Three different atoms in a one-dimensional trap

Atoms A, B and C of masses 3, 1 and 1 move on a continuous line, each in a harmonic trap with ħ = ω = 1. Pairs repel by gδ(x − x′), with g(AB) = 10, g(AC) = 0.5 and g(BC) = 3. E is the lowest level of even parity of the internal motion, without the centre of mass's ½.

Bounds are rounded outwards (lower ones down, upper ones up). Gaps come from the printed numbers.

In mass-scaled coordinates this is a plane oscillator, where a pair of reduced mass μ makes a δ line of strength γ = g√μ: 10√(3/4) = 8.6603 for AB, 0.5√(3/4) = 0.43301 for AC and 3√(1/2) = 2.1213 for BC. Each ordering fills a wedge of angle φ, with cos²φ = (3/4) × (3/4)/3² = 1/16 (75.52°) for BAC, cos²φ = (3/4) × (1/2)/1² = 3/8 (52.24°) for ABC and cos²φ = (3/4) × (1/2)/1² = 3/8 (52.24°) for ACB. Free levels are 1, 3, 3, 3, 5, 5, 5, 5, …, and hard cores on all three pairs give 1 + 180°/75.52° in BAC, so 1 ≤ E ≤ 3.384.

In the free state with (0, 0) quanta along and across AB, √π V = 8.6603 + 0.43301 + 2.1213 ≈ 11.215, so first order estimates 1 + 11.215/√π = 7.327, beyond even the hard-core value.

Weinstein weakens each line by letting it act on only n Hermite modes. With G their free resolvent, each negative eigenvalue of 1/γ + G(ε) is a level lifted above ε. Take ε = 2.21 and the mode exp(−x²/2), which leaves 1.71 for the motion across. On one line G = Γ(−0.605)/2Γ(−0.105) = 0.18177. Between lines √π G = Σⱼ C(2j, j) 4⁻ʲ cos²ʲφ/(2j + 1 − ε):
AB and AC: −1/1.21 + (1/32)/0.79 + (3/2048)/2.79 + 7.63×10⁻⁵/4.79 + 4.17×10⁻⁶/6.79 + …, so the whole series gives G = −0.44365
AB and BC: −1/1.21 + (3/16)/0.79 + (27/512)/2.79 + (135/8192)/4.79 + 0.00541/6.79 + …, so G = −0.31915
AC and BC: −1/1.21 + (3/16)/0.79 + (27/512)/2.79 + (135/8192)/4.79 + 0.00541/6.79 + …, so G = −0.31915.
On AB, AC and BC, 1/γ + G = [[0.11547 + 0.18177, −0.44365, −0.31915], [−0.44365, 2.30940 + 0.18177, −0.31915], [−0.31915, −0.31915, 0.47140 + 0.18177]], with eigenvalues −0.0088, 0.839 and 2.61. Of one free level under 2.21, none can stay, so E ≥ 2.21. At 2.26, [[0.342, −0.424, −0.291], [−0.424, 2.536, −0.291], [−0.291, −0.291, 0.698]] lifts zero of one, too few.

Rayleigh–Ritz with polynomials in each wedge's polar coordinates gives upper bounds. Gaps are relative to the shift from 1, about 1.44.
n | trial functions | lower | upper | gap | time
1 | 7 | 2.21 | 2.50 | 20% | 0.10 s
2 | 19 | 2.420 | 2.444 | 1.7% | 0.12 s
4 | 61 | 2.4382 | 2.4423 | 0.28% | 0.14 s
8 | 127 | 2.4411 | 2.4423 | 0.083% | 0.24 s
16 | 271 | 2.44190 | 2.44224 | 0.024% | 0.46 s
32 | 433 | 2.44212 | 2.44224 | 0.0083% | 1.1 s
So 2.44212 ≤ E ≤ 2.44224. Eight modes give 1.761 without AB (whose trial ⟨V⟩ is 0.076), 2.203 without AC (whose trial ⟨V⟩ is 0.201) and 2.068 without BC (whose trial ⟨V⟩ is 0.120).

The same methods enclose the other low levels of this symmetry.
level | free | bounds (lower at n = 8) | all cores hard
second | 3 | [3.544970, 3.545019] | 1 + 180°/52.24° ≈ 4.446 in ABC
third | 3 | [4.009087, 4.009121] | 1 + 180°/52.24° ≈ 4.446 in ACB
fourth | 3 | [4.3636, 4.3667] | 3 + 180°/75.52° ≈ 5.383 in BAC
fifth | 5 | [5.169904, 5.169908] | 1 + 360°/75.52° ≈ 5.767 in BAC
sixth | 5 | [5.49766, 5.49780] | 3 + 180°/52.24° ≈ 6.446 in ABC

Scaling all couplings:
g(AB), g(AC), g(BC) | lower at n = 16 | upper
1, 0.05, 0.3 | 1.478129 | 1.478154
5, 0.25, 1.5 | 2.15835 | 2.15860
20, 1, 6 | 2.71399 | 2.71431
100, 5, 30 | 3.20551 | 3.20562